Two qubits with XY exchange, and one mode with transverse coupling

With Pauli matrices X, Y, Z and an untruncated oscillator a, in units of a's quantum,
H = 0.5(X₁X₂ + Y₁Y₂) + a†a + (X₁ − X₂)(a + a†).
Bound the ground energy E from below, by sums of squares and by constraints on the ground state's moments.

Bounds are rounded outwards (lower ones down, upper ones up). Gaps and percentages come from the printed numbers, unless stated otherwise.

H is real and commutes with X₁X₂, Y₁Y₂(−1)^(a†a) and the relabelling (2 → 1, 1 → 2, a → −a). A Ritz state with up to 20 quanta gives E ≤ −4.51693, which is S ≈ 3.52 below the uncoupled level at −1.000. Dropping the square A†A with A = X₁ − X₂ + a leaves −2 + 2.5X₁X₂ + 0.5Y₁Y₂, so E ≥ −5.0000, a gap of 0.14 S.

Any other squares A†A may be dropped too, if what remains acts on the qubits alone. Letting A combine a, a† and qubit operators of the same symmetry gives −4.6257, closing 77% of that gap. Further terms in A, the best pair first, with the runners-up in brackets:
Z₁Z₂a and Z₁Z₂a†: −4.5467, 94% closed (in their place, the pair with Y₁Y₂a would reach about −4.5467 and that with X₁X₂a −4.6257).

Rounded, such a certificate is H = R + Σ Qᵢⱼvᵢ†vⱼ, with Q positive semidefinite and given by its lower triangle:
v = (X₁ − X₂, i(Y₁Z₂ − Z₁Y₂), a, a†, Z₁Z₂a, Z₁Z₂a†),
Q = [0.505; −0.066, 0.505; 0.484, −0.016, 0.485; 0.016, −0.016, 0, 0.015; −0.016, 0.484, 0.014, 0, 0.485; −0.016, 0.016, 0, −0.014, 0, 0.015].
Expanding reproduces H's terms with oscillators, here up to adjoints and relabelling:
X₁a: 0.484 + 0.016 + 0.484 + 0.016 = 1
a†a: 0.485 + 0.015 + 0.485 + 0.015 = 1
iY₁Z₂a: 0.016 − 0.016 + 0.016 − 0.016 = 0
Z₁Z₂a†a: 2·0.014 − 2·0.014 = 0
What remains is R = −2.05 + 2.52X₁X₂ + 0.236(Y₁Y₂ − Z₁Z₂), whose lowest eigenvalue gives E ≥ −4.57. This short version closes 89% of the first gap.

Allowing every A that is linear in the oscillator is the same as minimizing ⟨H⟩ over moments of degree 2 with all ⟨A†A⟩ ≥ 0, and gives −4.5467. An eigenstate also has ⟨[H, O]⟩ = 0, which that optimum violates. For example, with shares from unrounded bounds:
[H, X₁a] = −1 + X₁X₂ − X₁a − iZ₁Y₂a has the mean 0.10. Imposed alone, it closes 38% of what is left.
[H, iY₁Z₂a] = −Y₁Y₂ − Z₁Z₂ − X₂a − iY₁Z₂a − 2(Y₁Y₂a² + Y₁Y₂a†a + Z₁Z₂a² + Z₁Z₂a†a) has the mean 0.10. Imposed alone, it closes under 1% of what is left.
A ground state has ⟨O†[H, O]⟩ ≥ 0 as well, since O cannot lower its energy. One case limits the fourth moment:
O = a²: ⟨2(X₁a†²a − X₂a†²a) + 2a†²a²⟩ ≤ 0.

In the table O runs over the products whose commutator fits the degree, and ⟨Oᵢ†[H, Oⱼ]⟩ is a positive matrix.
constraints | moments | lower bound | gap/S | time
degree 2: squares | 13 | −4.5467 | 0.0085 | 10 ms
and [H, O] | 13 | −4.5218 | 0.0014 | 10 ms
and O†[H, O] | 13 | −4.5218 | 0.0014 | 50 ms
degree 4: squares alone | 29 | −4.5467 | 0.0085 | 40 ms
and O†[H, O] for O = a² | 29 | −4.5215 | 0.0013 | 20 ms
and [H, O] | 29 | −4.5183 | 3.9e-4 | 30 ms
and O†[H, O] | 29 | −4.51738 | 1.3e-4 | 60 ms
Squares of degree 4 alone gain nothing, as their quartic terms cannot cancel. The solver's residuals are bounded with the ground state's ‖aᵏψ‖ ≤ 2ᵏ, which follows from taking those powers for O. Maximizing ⟨H⟩ under the last row's constraints gives E ≤ −4.5154 with no trial state.

With ⟨H⟩ held below the Ritz bound, the sixth row encloses these moments of the equal mixture of ground states:
moment | first row's optimum (uncertified) | proved
⟨X₁X₂⟩ | −1.000 | [−1.0000, −0.9994]
⟨Y₁Y₂⟩ | −0.125 | [−0.076, −0.067]
⟨X₁a⟩ | −1.977 | [−2.00, −1.97]
⟨a²⟩ | 3.954 | [3.95, 3.99]
⟨a†a⟩ | 3.923 | [3.92, 3.98]